Consistent marginals for the spin-(½, 1, 1) Heisenberg chain with pendant triangles

Each cell n ∈ ℤ has spins aₙ, bₙ and cₙ of lengths ½, 1 and 1 (ħ = 1), and

H = Σₙ [aₙ·aₙ₊₁ + 0.5 (aₙ·bₙ + aₙ·cₙ + bₙ·cₙ)].

Bound the ground-state energy per cell, e, by requiring a cluster's density matrix to look translation invariant.

Gaps and percentages come from the printed, rounded numbers.

On the consecutive sites a₁, b₁, c₁, a₂, b₂ (written a₁…b₂), sharing each term equally among its copies gives

K = a₁·a₂ + (1/4) (a₁·b₁ + a₂·b₂) + (1/2) (a₁·c₁ + b₁·c₁),

whose translates add up to H. The lowest sectors of K begin at −1.516 for total spin 0 (4 multiplets), −1.8168 for 1 (9) and −1.329 for 2 (8). So e ≥ −1.8168 (bounds are verified and rounded outwards). Averaged over translations, the true state has the same reduced density matrix (marginal) on a₁b₁ and a₂b₂, and minimizing ⟨K⟩ under that condition raises the bound to −1.75. To see what matters, each row below requires one more operator to have the same mean on all its copies in the cluster. Each was picked for its gain and simplicity, from up to 13 tried at that step.

operator | copies' means in the previous optimal density matrix | e ≥ | part of the full gain so far
aₙ·bₙ | 0.23, −0.33 | −1.75 | 100%

The multipliers of these conditions add terms that cancel between translates. Rounded, they give the certificate

K′ = a₁·a₂ + 0.5 a₁·b₁ + 0.5 a₁·c₁ + 0.5 b₁·c₁.

The cluster also holds b₂, which this operator leaves free but the sectors count. The lowest sectors of K′ begin at −1.390 for total spin 0, −1.75 for 1 and −1.390 for 2. So e ≥ −1.75.

Matrix-product states of bond dimension χ give e ≤ −1.130 (χ = 2), −1.315 (χ = 4), −1.432 (χ = 8), −1.442 (χ = 16) and −1.443 (χ = 32). The best product state found has −0.812, so the correlation energy is about 0.631. The table's three lower bounds impose no condition, equal means for the terms of H, and equal marginals. The gap from the third to −1.443 is given relative to the correlation energy.

best cluster tried of each length | states | no condition | terms of H | marginals | gap | time
a₁…a₂ | 36 | −1.75 | −1.75 | −1.75 | 49% | 0.3 s
a₁…b₂ | 108 | −1.8168 | −1.75 | −1.75 | 49% | 0.07 s
a₁…c₂ | 324 | −1.75 | −1.75 | −1.75 | 49% | 0.1 s
a₁…a₃ | 648 | −1.5 | −1.5 | −1.5 | 9.0% | 0.3 s
a₁…b₃ | 1944 | −1.644 | −1.50001 | −1.50001 | 9.0% | 0.4 s
a₁…c₃ | 5832 | −1.50001 | −1.50001 | −1.50001 | 9.0% | 3 s

Hence −1.5 ≤ e ≤ −1.443. The lower bound comes from the marginals on a₁…a₃, by a separate certificate that is not printed. On a₁…c₃, operators outside H add nothing to the digits of −1.50001.

uncertified mean | optimum on 5 spins | on 9 | trial state
aₙ·aₙ₊₁ | −0.750 | −0.500 | −0.443
aₙ·bₙ | −0.00003 | 0.000 | 0.000
aₙ·cₙ | 0.00003 | 0.000 | 0.000
bₙ·cₙ | −2.000 | −2.000 | −2.000

The optimum has entropy 1.58 bits on a₁…b₂ but 2.58 on a₁b₁, a drop that no translation-invariant state can have. On a₁…c₃ the drop is 0.21 bits.

With coefficient g on O = aₙ·bₙ + aₙ·cₙ + bₙ·cₙ, equal marginals within a₁…b₃ and freshly optimized trial states with χ ≤ 16 give:

g | e ≥ | e ≤ | product state | gap | ⟨O⟩ at the optimum | in the trial state
0.25 | −1.001 | −0.942 | −0.531 | 14% | −2.000 | −2.000
0.5 | −1.50001 | −1.442 | −0.812 | 9.2% | −2.000 | −2.000
0.75 | −2.001 | −1.942 | −1.094 | 7.0% | −2.000 | −2.000
1 | −2.501 | −2.442 | −1.375 | 5.5% | −2.000 | −2.000
1.5 | −3.501 | −3.442 | −1.937 | 3.9% | −2.000 | −2.000